Sums of squares for the compass chain in a field

Each cell n ∈ ℤ has two spins ½, with Pauli matrices (Xₙ, Yₙ, Zₙ) and (X′ₙ, Y′ₙ, Z′ₙ), and

H = Σₙ [−XₙX′ₙ + 0.5 Z′ₙZₙ₊₁ − 0.5 (Zₙ + Z′ₙ)].

Bound the ground-state energy per cell, e, by writing H as a constant plus squares.

Bounds are rounded outwards (lower ones down, upper ones up). Gaps come from the printed numbers.

Term by term, e ≥ −2.5. Anticommuting terms do better: (−X₁X′₁ + 0.5Z′₁Z₂)² = 1.25, which leaves −0.5Z₁ and −0.5Z′₁, so e ≥ −0.5 − 0.5 − √1.25 ≥ −2.119.

A square A†A has a nonnegative mean, and a Pauli string's lies in [−1, 1]. Write ≃ for equality once summed over translates.
A = 1 − Z₂ + Z′₁Z₂ − X₂X′₂ has A†A = 4 − 2Z′₁ − 2Z₂ + 2Z′₁Z₂ − 2X₂X′₂ ≃ 4 − 2Z₁ − 2Z′₁ − 2X₁X′₁ + 2Z′₁Z₂.
The summand of H is then ≃ 0.25 A†A − 1 − 0.5 X₁X′₁, so e ≥ −1 − 0.5 = −1.5.

A better choice:
B = 2Z′₁ − 2iX₁Y′₁ − X₂X′₂ has B†B = 9 − 8X₁X′₁ − 4Z′₁X₂X′₂.
C = 2 − Z′₁ − 2Z₂ + Z′₁Z₂ − X₂X′₂ + iY₂X′₂ has C†C = 12 − 8Z′₁ − 8Z₂ + 8Z′₁Z₂ − 8X₂X′₂ + 4Z′₁X₂X′₂ ≃ 12 − 8Z₁ − 8Z′₁ − 8X₁X′₁ + 8Z′₁Z₂ + 4Z′₁X₂X′₂.
The summand of H is then ≃ 0.0625 B†B + 0.0625 C†C − 1.3125, so e ≥ −1.3125.

A better choice:
D = 7 − 11Z′₁ − 9Z₂ + 7iX₁Y′₁ + 2Z′₁Z₂ + X₂X′₂ + 5iY₂X′₂ has D†D = 330 − 190Z′₁ − 180Z₂ − 154X₁X′₁ + 226Z′₁Z₂ − 76X₂X′₂ + 28X₁X′₁Z₂ − 2Z′₁X₂X′₂ + 70X₁Y′₁Y₂X′₂ ≃ 330 − 180Z₁ − 190Z′₁ − 230X₁X′₁ + 226Z′₁Z₂ + 28X₁X′₁Z₂ − 2Z′₁X₂X′₂ + 70X₁Y′₁Y₂X′₂.
E = 7Z₂ + Z₃ + 2iX₁Y′₁ − 2X₂X′₂ − 8iY₂X′₂ + 2Y₂Y′₂ has E†E = 126 − 32Z₂ − 32Z′₂ − 112X₂X′₂ + 8Z₂Z′₂ + 14Z₂Z₃ − 4X₂X′₂Z₃ + 4Y₂Y′₂Z₃ − 32X₁Y′₁Y₂X′₂ ≃ 126 − 32Z₁ − 32Z′₁ − 112X₁X′₁ + 8Z₁Z′₁ + 14Z₁Z₂ − 4X₁X′₁Z₂ + 4Y₁Y′₁Z₂ − 32X₁Y′₁Y₂X′₂.
F = 12 − 6Z₂ − 3iX₁Y′₁ + 7Z′₁Z₂ − 11X₂X′₂ − 3Z₁Z₂ has F†F = 368 + 36Z₁ − 84Z′₁ − 144Z₂ − 42Z₁Z′₁ + 168Z′₁Z₂ − 264X₂X′₂ − 72Z₁Z₂ − 42X₁X′₁Z₂ − 18Y₁Y′₁Z₂ ≃ 368 − 108Z₁ − 84Z′₁ − 264X₁X′₁ − 42Z₁Z′₁ + 168Z′₁Z₂ − 72Z₁Z₂ − 42X₁X′₁Z₂ − 18Y₁Y′₁Z₂.
The summand of H is then ≃ 0.00169 D†D + 0.0037 E†E + 0.00071 F†F − 1.28518 − 0.00072 Z₁ − 0.00086 Z′₁ − 0.00946 X₁X′₁ + 0.00022 Z₁Z′₁ − 0.00122 Z′₁Z₂ − 0.00068 Z₁Z₂ − 0.0027 X₁X′₁Z₂ − 0.00202 Y₁Y′₁Z₂ + 0.00338 Z′₁X₂X′₂ + 0.0001 X₁Y′₁Y₂X′₂, so e ≥ −1.30654, after subtracting the sizes of the leftover strings.

Matrix-product states of bond dimension χ give e ≤ −1.27446 (χ = 2) and −1.274692 (χ = 4 to 32). From its unrounded means, the best has ⟨D†D⟩ = 5.4, ⟨E†E⟩ = 0.96 and ⟨F†F⟩ = 7.6. With their weights these contribute 0.0091 + 0.0036 + 0.0054 = 0.0181 to its excess of about 0.0318 over −1.30654, and the leftover strings the rest. The best product state found has −1.166667, which puts the correlation energy at about 0.108025. Gaps to −1.274692 below are fractions of that.

A semidefinite program finds the best squares built from all strings, of limited length, in a window of sites (ordered 1, 1′, 2, …), with leftover terms of H bounded by their size:

most factors | most sites spanned | window | strings | e ≥ | gap | time
1 | 1 | 4 | 13 | −1.666 | 362% | 0.02 s
1 | 1 | 12 | 37 | −1.666 | 362% | 0.02 s
2 | 2 | 4 | 40 | −1.302 | 25% | 0.03 s
2 | 2 | 10 | 112 | −1.2805 | 5.4% | 0.07 s
2 | 3 | 6 | 100 | −1.2800 | 4.9% | 0.07 s
3 | 3 | 4 | 112 | −1.302 | 25% | 0.05 s
3 | 3 | 6 | 208 | −1.2794 | 4.4% | 0.1 s
2 | 3 | 10 | 184 | −1.2760 | 1.2% | 0.1 s
3 | 3 | 8 | 304 | −1.27556 | 0.80% | 0.3 s
3 | 3 | 12 | 496 | −1.274777 | 0.079% | 0.8 s
3 | 4 | 6 | 397 | −1.2794 | 4.4% | 0.4 s
4 | 4 | 6 | 640 | −1.2794 | 4.4% | 1 s
4 | 4 | 8 | 1024 | −1.27556 | 0.80% | 5 s

So −1.274777 ≤ e ≤ −1.274692. The lower bound comes from the row (3, 3, 12), by a separate certificate that is not printed.

uncertified mean | best row's optimum | trial state
XₙX′ₙ | 0.873 | 0.873
Z′ₙZₙ₊₁ | 0.048 | 0.049
Zₙ | 0.426 | 0.426
Z′ₙ | 0.426 | 0.426
ZₙZ′ₙ | 1.000 | 1.000
ZₙZₙ₊₁ | 0.048 | 0.049
XₙX′ₙZₙ₊₁ | 0.447 | 0.447
YₙY′ₙZₙ₊₁ | −0.447 | −0.447
Z′ₙXₙ₊₁X′ₙ₊₁ | 0.447 | 0.447